Cluster expansion of a lattice gas on the simple cubic lattice: how to share the energy among clusters

The infinite simple cubic lattice consists of the integer points (x, y, z), with metric R² = x² + y² + z². Each site has an occupation n = 0 or 1, and H = Σ V nᵢnⱼ + Σ W nᵢnⱼnₖ + Σ Y nᵢnⱼnₖnₗ − Σ μ nᵢ, counting each pair once, with couplings labelled by symmetry class. W acts on every image of the right triangle (0,0,0), (1,0,0), (0,1,0) (12 per site). Y acts on every image of the square (0,0,0), (1,0,0), (0,1,0), (1,1,0) (3 per site).

class | R² | example | pairs per site
1 | 1 | (0,0,0) to (1,0,0) | 3
3 | 3 | (0,0,0) to (1,1,1) | 4

Bound the ground-state energy per site, E₀, for (V₁, V₃, W, Y, μ) = (5, 1, 2, −1, 67), (3, −1, 1, −1, 20) and (3, 2, 1, −1, 36).

With spatial averages θ = ⟨n⟩, P = ⟨nᵢnⱼ⟩, T = ⟨nᵢnⱼnₖ⟩ and U = ⟨nᵢnⱼnₖnₗ⟩, the energy per site is E = 3V₁P₁ + 4V₃P₃ + 12WT + 3YU − μθ. If a cluster's energy ε averages to E over its symmetry images, then E₀ ≥ min ε. Equal shares divide each coefficient by the number of such terms in the cluster. Optimized shares, from a linear program, move weight between terms that are congruent under the lattice's symmetries. Consistent marginals also allow differences of congruent products that are not in H, which average to zero too. Every bound is checked exactly on all states. The clusters need not be nested, and a site's letter also stands for its value.

sites | cluster | terms in θ, P₁, P₃, T, U | states up to symmetry
8 | a (0,0,0), b (1,0,0), c (0,1,0), d (1,1,0), e (0,0,1), f (1,0,1), g (0,1,1), k (1,1,1) | 8, 12, 4, 24, 6 | 22
10 | a (0,0,−1), b (1,0,−1), c (0,−1,0), d (1,−1,0), e (0,0,0), f (1,0,0), g (0,1,0), k (1,1,0), l (0,0,1), m (1,0,1) | 10, 13, 8, 24, 4 | 123
12 | a (0,0,0), b (1,0,0), c (2,0,0), d (0,1,0), e (1,1,0), f (2,1,0), g (0,0,1), k (1,0,1), l (2,0,1), m (0,1,1), o (1,1,1), p (2,1,1) | 12, 20, 8, 44, 11 | 378
13 | a (−1,0,−1), b (0,0,−1), c (0,1,−1), d (−1,−1,0), e (0,−1,0), f (−1,0,0), g (0,0,0), k (1,0,0), l (0,1,0), m (1,1,0), o (0,−1,1), p (0,0,1), r (1,0,1) | 13, 18, 12, 36, 6 | 828

The 8-site cluster can be checked by hand. The table below lists its states up to symmetry, with their sums of the terms in θ, P₁, P₃, T, U, and their energies.
For (5, 1, 2, −1, 67), equal shares for (θ, P₁, P₃, T, U) are (−67/8, 5/4, 1, 1, −1/2), which gives ε₁ ≥ −273/8.
For (3, −1, 1, −1, 20), equal shares are (−5/2, 3/4, −1, 1/2, −1/2), which gives ε₂ ≥ −21/2.
For (3, 2, 1, −1, 36), equal shares are (−9/2, 3/4, 2, 1/2, −1/2), which gives ε₃ ≥ −18.

abcdefgk | sums of its terms | 8ε₁ | 4ε₂ | 4ε₃
00000000 | 0, 0, 0, 0, 0 | 0 | 0 | 0
00000001 | 1, 0, 0, 0, 0 | −67 | −10 | −18
00000011 | 2, 1, 0, 0, 0 | −124 | −17 | −33
00000110 | 2, 0, 0, 0, 0 | −134 | −20 | −36
00000111 | 3, 2, 0, 1, 0 | −173 | −22 | −46
00001111 | 4, 4, 0, 4, 1 | −200 | −22 | −54
00010110 | 3, 0, 0, 0, 0 | −201 | −30 | −54
00010111 | 4, 3, 0, 3, 0 | −214 | −25 | −57
00011000 | 2, 0, 1, 0, 0 | −126 | −24 | −28
00011001 | 3, 1, 1, 0, 0 | −183 | −31 | −43
00011011 | 4, 3, 1, 2, 0 | −214 | −31 | −51
00011110 | 4, 2, 1, 1, 0 | −232 | −36 | −56
00011111 | 5, 5, 1, 6, 1 | −233 | −29 | −57
00111100 | 4, 2, 2, 0, 0 | −232 | −42 | −50
00111101 | 5, 4, 2, 3, 0 | −255 | −40 | −56
00111111 | 6, 7, 2, 10, 2 | −244 | −31 | −55
01101001 | 4, 0, 0, 0, 0 | −268 | −40 | −72
01101011 | 5, 3, 1, 3, 0 | −273 | −39 | −67
01101111 | 6, 6, 2, 8, 1 | −266 | −36 | −60
01111110 | 6, 6, 3, 6, 0 | −270 | −42 | −54
01111111 | 7, 9, 3, 15, 3 | −247 | −31 | −51
11111111 | 8, 12, 4, 24, 6 | −216 | −24 | −40

For (5, 1, 2, −1, 67), take vacancies only at (0,0,0), (1,1,0), (1,0,1), with periods (2,0,0), (0,2,0), (0,0,2) (8-site cell, space group Pm-3m). Its moments (θ, P₁, P₃, T, U) are (5/8, 1/4, 1/4, 1/8, 0), so E₀ ≤ −273/8. The table gives a lowest state of each cluster under equal shares, and its lower bounds. Gaps, in brackets, are relative to the ordering energy (a uniformly random configuration’s energy minus this one’s), −415/16 + 273/8 = 131/16. Consistent marginals gain nothing over optimized shares on these clusters. An entry “same” repeats the bound to its left.

sites | lowest state | equal | optimized
8 | 01101011 | −273/8 | same
10 | 1111001111 | −2924/65 (133%) | −103/3 (2.5%)
12 | 101111111101 | −2419/66 (31%) | −273/8
13 | 1111110111111 | −518/13 (70%) | −103/3 (2.5%)

So E₀ = −273/8. On 10 sites equal shares pick 1111001111, which, averaged over the cluster's symmetries, gives ⟨ae⟩ = 0 but ⟨ab⟩ = 1, although these are congruent.

For (3, −1, 1, −1, 20), take vacancies only at (0,0,0), with periods (1,1,1), (1,−1,1), (−1,1,1) (4-site cell, space group Im-3m). Its moments are (3/4, 1/2, 3/4, 1/4, 0), so E₀ ≤ −21/2. Gaps, in brackets, are relative to the ordering energy, −119/16 + 21/2 = 49/16. Consistent marginals gain nothing over optimized shares on these clusters.

sites | lowest state | equal | optimized
8 | 00111100 | −21/2 | same
10 | 1111001111 | −224/13 (220%) | −21/2
12 | 010010101101 | −213/20 (4.9%) | −21/2
13 | 0111010101110 | −506/39 (81%) | −21/2

So E₀ = −21/2. On 10 sites equal shares pick 1111001111, which gives ⟨e⟩ = 0 but ⟨a⟩ = 1.

For (3, 2, 1, −1, 36), take particles only where x + y + z ≡ 0 mod 2 (2-site cell, rock-salt order). Its moments are (1/2, 0, 0, 0, 0), so E₀ ≤ −18. Gaps, in brackets, are relative to the ordering energy, −199/16 + 18 = 89/16. Consistent marginals gain nothing over optimized shares on these clusters.

sites | lowest state | equal | optimized
8 | 01101001 | −18 | same
10 | 1111001111 | −1172/65 (0.55%) | −18
12 | 101101101101 | −1032/55 (14%) | −18
13 | 1011001001101 | −252/13 (25%) | −18

So E₀ = −18.

The linear programs for the two largest clusters took 0.2 s on 12 sites and 0.4 s on 13 sites.